Bounds at every coupling for a quadratic-plus-octic potential in three dimensions

A particle in three dimensions has H = −∇² + V with V = −r² + gr⁸ (ħ²/2m = 1). E₀ is its lowest energy. Enclose E₀ for every g > 0 between two values of a single function.

Bounds are rounded outwards (lower ones down, upper ones up). Percentage gaps come from the rounded numbers as printed.

The ground state has no node, so work among radial states. Here ∇²ψ = ψ″ + 2ψ′/r, with weight r².

With s = √⟨r²⟩, the uncertainty principle puts the kinetic energy at or above 9/(4s²), and ⟨r⁸⟩ ≥ s⁸. So E₀ ≥ ε(g), the minimum of Φ(s) = gs⁸ − s² + 9/(4s²). Setting Φ′ = 0 gives
  g = 1/(4s⁶) + 9/(16s¹⁰) and ε = 45/(16s²) − 3s²/4
which is the global minimum, as Φ(t) − ε = (t² − s²)²[9/(4s⁴) + g(t⁶ + 2s²t⁴ + 3s⁴t²)]/t².

The state ψ = e^(−ar²/2) with a = 3/(2s²) saturates the first inequality, but has ⟨r⁸⟩ = 945/(16a⁴) = 35s⁸/3. So ε(g) ≤ E₀ ≤ ε(35g/3), and as g → ∞ the ratio of the bounds tends to (35/3)^(1/5) ≈ 1.63. At g = 1/10, 1 and 10, Φ is least near s = 1.287, 0.9767 and 0.7604, and at 35/3 times those couplings near 0.9599, 0.7481 and 0.5896.

At three couplings, the last bounds on E₀ and their gap as a share of the kinetic energy are
g | lower | upper | numerical (uncertified) | kinetic energy (uncertified) | gap
1/10 | 0.45 | 2.37 | 1.94 | 2.23 | 86%
1 | 2.23 | 4.61 | 4.11 | 3.69 | 64%
10 | 4.4 | 7.9 | 7.1 | 5.95 | 59%